²⁰O in the d5/2–s1/2–d3/2 shell model with a Gaussian force, spin 0

²⁰O is modelled as four neutrons outside an inert ¹⁶O core, in the finite basis of the orbits 0d5/2, 1s1/2 and 0d3/2 at ε = 0, 0.9 and 5.1 MeV. They interact only through the force v exp(−r₁₂²/(0.6 b)²), for oscillator orbitals of length b, with v = −48 MeV in spin singlets and 24 MeV in triplets. Bound E, the lowest of the 9 levels with spin I = 0.

Bounds are rounded outwards (lower ones down, upper ones up). Gaps come from the printed numbers.

Diagonal elements of the interaction V, in MeV:
d5/2–d5/2, J = 0, 2, 4: −1.52, −0.29, −0.13
d5/2–s1/2, J = 2, 3: −0.50, 0.17
d5/2–d3/2, J = 1…4: 0.31, −0.03, 0.11, −0.85
s1/2–s1/2, J = 0: −1.35
s1/2–d3/2, J = 1, 2: 0.17, −0.28
d3/2–d3/2, J = 0, 2: −0.91, −0.16
Between J = 0 pairs in d5/2, s1/2, d3/2, V ≈ [−1.52, −0.53, −1.49; −0.53, −1.35, −0.43; −1.49, −0.43, −0.91].

Average over all determinants of (d5/2)⁴. Pair counts times means of the unrounded V are 6·(−0.275) for d5/2–d5/2. With Σε = 0, this centroid, taken without regard to spin, is −1.65.

H is the sum over 6 pairs of V + (ε₁ + ε₂)/3, whose lowest eigenvalues are at least −2.280 (J = 0), −0.887 (J = 2), −0.494 (J = 0) and −0.326 (J = 4). So E ≥ 6·(−2.280) ≥ −13.68. By Yang's bound one pair state holds at most 4·10/(2·12) = 5/3 pairs, so filling the multiplets gives E ≥ (5/3)·(−2.280) + (13/3)·(−0.887) ≥ −7.65.

Minimizing ⟨H⟩ over two-body density matrices that obey necessary conditions gives a lower bound. Coupled to good angular momentum, the matrix has 30 entries, with ⟨I²⟩ = 0. D, Q and G require ⟨O†O⟩ ≥ 0 for O = aa, a†a† and a†a, and T1 and T2 require ⟨O†O + OO†⟩ ≥ 0 for a†a†a† and a†a†a, in blocks labelled by the rank of O. Where a row's optimum clearly violates a block not yet imposed, one is named.
conditions | blocks, largest size | E ≥ | gap | violated eigenvalue | time
D | 5, 5 | −8.1216 | 254% | G(1): −1.1 | 20 ms
DQ | 10, 5 | −8.1216 | 254% | G(1): −1.1 | 30 ms
DG | 11, 8 | −3.5140 | 2.0% | T2(3/2): −0.0044 | 80 ms
DQG | 16, 8 | −3.5140 | 2.0% | T2(3/2): −0.0044 | 0.1 s
+T1 | 22, 10 | −3.5140 | 2.0% | T2(3/2): −0.0044 | 0.1 s
+T2 | 29, 32 | −3.4795 | 0.13% | – | 0.3 s
From above, seniority 0 (5 states, 3 ms) gives −3.4620 and diagonalization (81 states, 10 ms) gives −3.4772. So −3.4795 ≤ E ≤ −3.4772 MeV, with the lower bound from the +T2 row, whose own certificate isn't printed. Gaps to that upper bound are shares of 1.8272 MeV, the trial state's gain below the centroid.

In the trial state, the DQG certificate's squares make up its gap of 0.0368 MeV (D 67%, G 33%). Of its 6 G blocks, these matter most. Listed, from unrounded values, are the lowest eigenvalue at the DQ optimum, the MeV lost if the block is dropped, its squares' value in the trial state, and the main transitions in its leading square (where that is well determined).
block | eigenvalue | loss | value | transitions
(1) | −1.08 | 1.9 | 0.01 | –
(3) | −0.46 | 0.40 | 0.002 | 60% d5/2→d5/2, 22% d3/2→d3/2, 15% s1/2→d5/2

The orbits' occupations (uncertified), and the number of pairs in the fullest J = 0 state:
optimum | d5/2 | s1/2 | d3/2 | pairs
DQ | 2.52 | 1.08 | 0.40 | 3.56
DQG | 3.67 | 0.26 | 0.07 | 1.43
+T1 | 3.67 | 0.26 | 0.07 | 1.43
+T2 | 3.67 | 0.26 | 0.07 | 1.42
seniority 0 | 3.67 | 0.27 | 0.07 | 1.43
diagonalization | 3.67 | 0.26 | 0.07 | 1.43

The lowest level of each of these spins, with the same H, has these two lower bounds and upper bound:
I | DQG | +T2 | E ≤
0 | −3.52 | −3.48 | −3.47
2 | −3.20 | −3.08 | −2.12
4 | −2.37 | −1.97 | −1.82
6 | 0.58 | 2.92 | 2.93
Above the I = 0 level, I = 2 lies at 0.39 to 1.36, I = 4 lies at 1.50 to 1.66 and I = 6 lies at 6.39 to 6.41 MeV.